The three lowest ³S levels of O⁶⁺, with all forces screened at κ = 0.4

Two electrons move in continuous space around a fixed nucleus of charge 8. In atomic units,
H = p₁²/2 + p₂²/2 − 8exp(−0.4r₁)/r₁ − 8exp(−0.4r₂)/r₂ + exp(−0.4r₁₂)/r₁₂.
The ³S sector has L = 0, even parity and antisymmetry in the positions of 1 and 2. Its continuum starts at E∞, the screened 1s energy of O⁷⁺. Enclose its lowest levels E₁ ≤ E₂ ≤ E₃, relative to the binding energies Bₖ = E∞ − Eₖ, taking the bound on E₄ from a homotopy.

Bounds and the final ranges are rounded outwards (lower ends down, upper ends up). Gaps and shortfalls come from the printed numbers, unless stated otherwise.

The start. Dropping exp(−0.4r₁₂)/r₁₂ leaves H(0), two electrons in −8exp(−0.4r)/r. Counting nodes in interval arithmetic gives −28.916251426 ≤ E∞ ≤ −28.916251425. Every other orbital lies above −5.3, and twice that exceeds E∞, so below E∞ one electron stays in 1s. Screening raises a level by between 0 and 3.2:
orbital | Coulomb | screened ≥ | Coulomb + 3.2
2s | −8.00000 | −5.23337 | −4.80000
3s | −3.55556 | −1.23857 | −0.35556
4s | −2.00000 | −0.19787 | 1.20000
There is no 5s level below −0.003.
Adding E∞, the lowest ³S levels of H(0) are at least −34.14963 (1s2s), −30.15483 (1s3s), −29.11413 (1s4s) and −28.91926 (all the rest).

The homotopy. H(t) = H(0) + t exp(−0.4r₁₂)/r₁₂ increases with t, so E₄ ≥ −28.91926, which is H(0)'s bound, holds at t = 1 too, with no intermediate step.

Temple and Lehmann. Take the bound on E₄ as ρ = −28.91926. No level lies between E₃ and ρ, so (H − E₃)(H + 28.91926) ≥ 0. Any ψ with ⟨H⟩ < −28.91926 and variance σ² then gives E₃ ≥ ⟨H⟩ − σ²/(−28.91926 − ⟨H⟩). Temple's bound uses the third Rayleigh–Ritz function, and Lehmann's the function that maximizes the right-hand side, among
ψ = P(Ω) exp(−8r₁ − 1.3r₂) + P(Ω − 2) exp(−12r₁ − 12r₂) − (1 ↔ 2),
where each P(n) is any polynomial of degree n in r₁, r₂, r₁₂ (absent for n < 0). The table gives the Ritz upper bound, that function's variance, the two lower bounds, and the gap from Lehmann to Ritz.
Ω | terms | Ritz | σ² | Temple | Lehmann | gap/B₃ | seconds
1 | 4 | 3.434 | 475 | – | – | – | 0.05
2 | 10 | −28.420 | 64.0 | – | – | – | 0.07
3 | 21 | −29.003 | 0.684 | −37.2 | −29.33 | 3.3 | 0.2
4 | 38 | −29.0073 | 0.826 | −38.4 | −29.23 | 2.2 | 0.4
5 | 63 | −29.0155 | 0.0160 | −29.19 | −29.031 | 0.16 | 1
6 | 97 | −29.0157 | 0.0340 | −29.37 | −29.0198 | 0.041 | 2
7 | 142 | −29.01598 | 1.41e-4 | −29.0175 | −29.01625 | 0.0027 | 5
8 | 199 | −29.015998 | 0.00107 | −29.028 | −29.016074 | 7.6e-4 | 9
Up to Ω = 2 the Ritz value exceeds −28.91926, so no lower bound is given. Interval arithmetic certifies −29.016074 ≤ E₃ ≤ −29.015998, and the upper bound gives the scale B₃ ≈ 0.09975.

Uncertified moments of three trial functions for E₃, where a cusp is the mean logarithmic slope of ψ at contact:
function | Ritz, Ω = 3 | Lehmann, Ω = 3 | Ritz, Ω = 8
⟨r₁⟩ = ⟨r₂⟩ | 2.322 | 2.390 | 2.542
⟨r₁₂⟩ | 4.461 | 4.597 | 4.900
⟨1/r₁₂⟩ | 0.2819 | 0.2465 | 0.2651
cusp in r₁ (Kato's value: −8) | −7.977 | −7.997 | −8.000

Level 2. The lower bound on E₃, rounded down, now serves as ρ = −29.017, with
ψ = P(Ω) exp(−8r₁ − 2.3r₂) + P(Ω − 2) exp(−12r₁ − 12r₂) − (1 ↔ 2).
Ω | terms | Ritz | σ² | Temple | Lehmann | gap/B₂ | seconds
1 | 4 | −27.38 | 219 | – | – | – | 0.05
2 | 10 | −29.775 | 0.0478 | −29.839 | −29.807 | 0.037 | 0.08
3 | 21 | −29.785 | 0.214 | −30.07 | −29.799 | 0.016 | 0.2
4 | 38 | −29.78854 | 0.00572 | −29.7960 | −29.78888 | 3.9e-4 | 0.5
5 | 63 | −29.788628 | 0.00112 | −29.7901 | −29.788697 | 7.9e-5 | 1
6 | 97 | −29.7886374 | 7.61e-5 | −29.788737 | −29.788650 | 1.4e-5 | 3
7 | 142 | −29.78863779 | 7.20e-6 | −29.7886472 | −29.7886393 | 1.7e-6 | 5
Up to Ω = 1 the Ritz value exceeds −29.017, so no lower bound is given. So −29.7886393 ≤ E₂ ≤ −29.78863779, and the upper bound gives the scale B₂ ≈ 0.8724.

A certificate of 9 terms:
ψ = (1 − 5.66r₂ − 0.0745r₁₂ + 5.65r₂² + 0.0333r₁₂² − 1.31r₂³ − 0.111r₁²r₂ + 0.385r₂⁴ + 0.119r₁²r₂²) exp(−8r₁ − 2.3r₂) − (1 ↔ 2)
has ⟨H⟩ ≈ −29.78840 and σ² ≈ 0.00662. Subtracting 0.00662/0.7714 gives E₂ ≥ −29.7970, which is 0.0096 B₂ short of the upper bound. Refitting without each term in turn, with unrounded coefficients, multiplies the shortfall by 44, 49, 3.3, 21, 2.1, 2.6, 1.1, 2.6, 1.3.

What mattered for E₂. With the space at Ω = 6 restricted in one way at a time, the unrounded bounds lie this far from the unrounded Ritz value at Ω = 7, in units of B₂:
restriction | terms | Ritz above | Lehmann below
full space | 97 | 4.1e-7 | 1.3e-5
without exp(−12r₁ − 12r₂) | 84 | 1.4e-6 | 8.2e-5
no r₁₂ in P | 34 | 3.6e-4 | 0.027
even powers of r₁₂ in P | 58 | 3.6e-5 | 0.0084
P linear in r₁₂ | 59 | 5.9e-6 | 0.0012
P quadratic in r₁₂ | 76 | 6.0e-7 | 8.2e-5

Level 1. The lower bound on E₂, rounded down, now serves as ρ = −29.79, with
ψ = P(Ω) exp(−8r₁ − 4.5r₂) + P(Ω − 2) exp(−12r₁ − 12r₂) − (1 ↔ 2).
Ω | terms | Ritz | σ² | Temple | Lehmann | gap/B₁ | seconds
0 | 1 | −27.9 | 550 | – | – | – | 0.03
1 | 4 | −32.88 | 12.3 | −36.9 | −33.58 | 0.17 | 0.04
2 | 10 | −33.054 | 0.909 | −33.34 | −33.079 | 0.0060 | 0.08
3 | 21 | −33.06357 | 0.0615 | −33.083 | −33.06427 | 1.7e-4 | 0.2
4 | 38 | −33.063929 | 0.00192 | −33.06452 | −33.063956 | 6.5e-6 | 0.5
6 | 97 | −33.06393862 | 4.88e-6 | −33.0639402 | −33.06393922 | 1.4e-7 | 2
Up to Ω = 0 the Ritz value exceeds −29.79, so no lower bound is given. At Ω = 2, by the unrounded values, Lehmann gives up about 0.020 in ⟨H⟩ to cut σ² from 0.909 to 0.143. So −33.06393922 ≤ E₁ ≤ −33.06393862, and the upper bound gives the scale B₁ ≈ 4.148.

A certificate of 8 terms:
ψ = (r₁₂ + 40r₂² − 3.4r₁r₂ − 5.2r₁² + 3.5r₁r₁₂ − 12r₂³ + 5.8r₁²r₂ + 11r₂⁴) exp(−8r₁ − 4.5r₂) − (1 ↔ 2)
has ⟨H⟩ ≈ −33.06375 and σ² ≈ 0.00782. Subtracting 0.00782/3.27375 gives E₁ ≥ −33.0662, which is 5.5e-4 B₁ short of the upper bound. Refitted without each term in turn, the shortfall grows by factors of 16, 140, 5.0, 2.8, 5.0, 3.6, 2.0, 5.2.

Where the slack in E₁ is. By quadrature, each range of the larger distance holds these shares of the Ritz function's probability and variance:
max(r₁, r₂) | probability at Ω = 4 | σ² at Ω = 2 | σ² at Ω = 4
below 0.06 | < 0.1% | 4.2% | 21.8%
0.06 to 0.2 | 0.1% | 43.1% | 45.7%
0.2 to 0.9 | 63.1% | 41.1% | 18.4%
0.9 to 2 | 36.5% | 11.2% | 10.6%
above 2 | 0.3% | 0.4% | 3.5%

What follows. One unit of energy is about 27.211 eV, and the approximate values come from the lower ends. The last 2 columns show how far each lower bound falls short of the best upper one, divided by that level's scale.
k | Bₖ | ≈ Bₖ in eV | H(0) | Lehmann
1 | 4.14768719 to 4.14768780 | 113 | 0.26 | 1.4e-7
2 | 0.87238636 to 0.87238788 | 23.7 | 0.42 | 1.7e-6
3 | 0.099746 to 0.099823 | 2.71 | 0.98 | 7.6e-4
Any fourth ³S level is bound by at most 0.0031.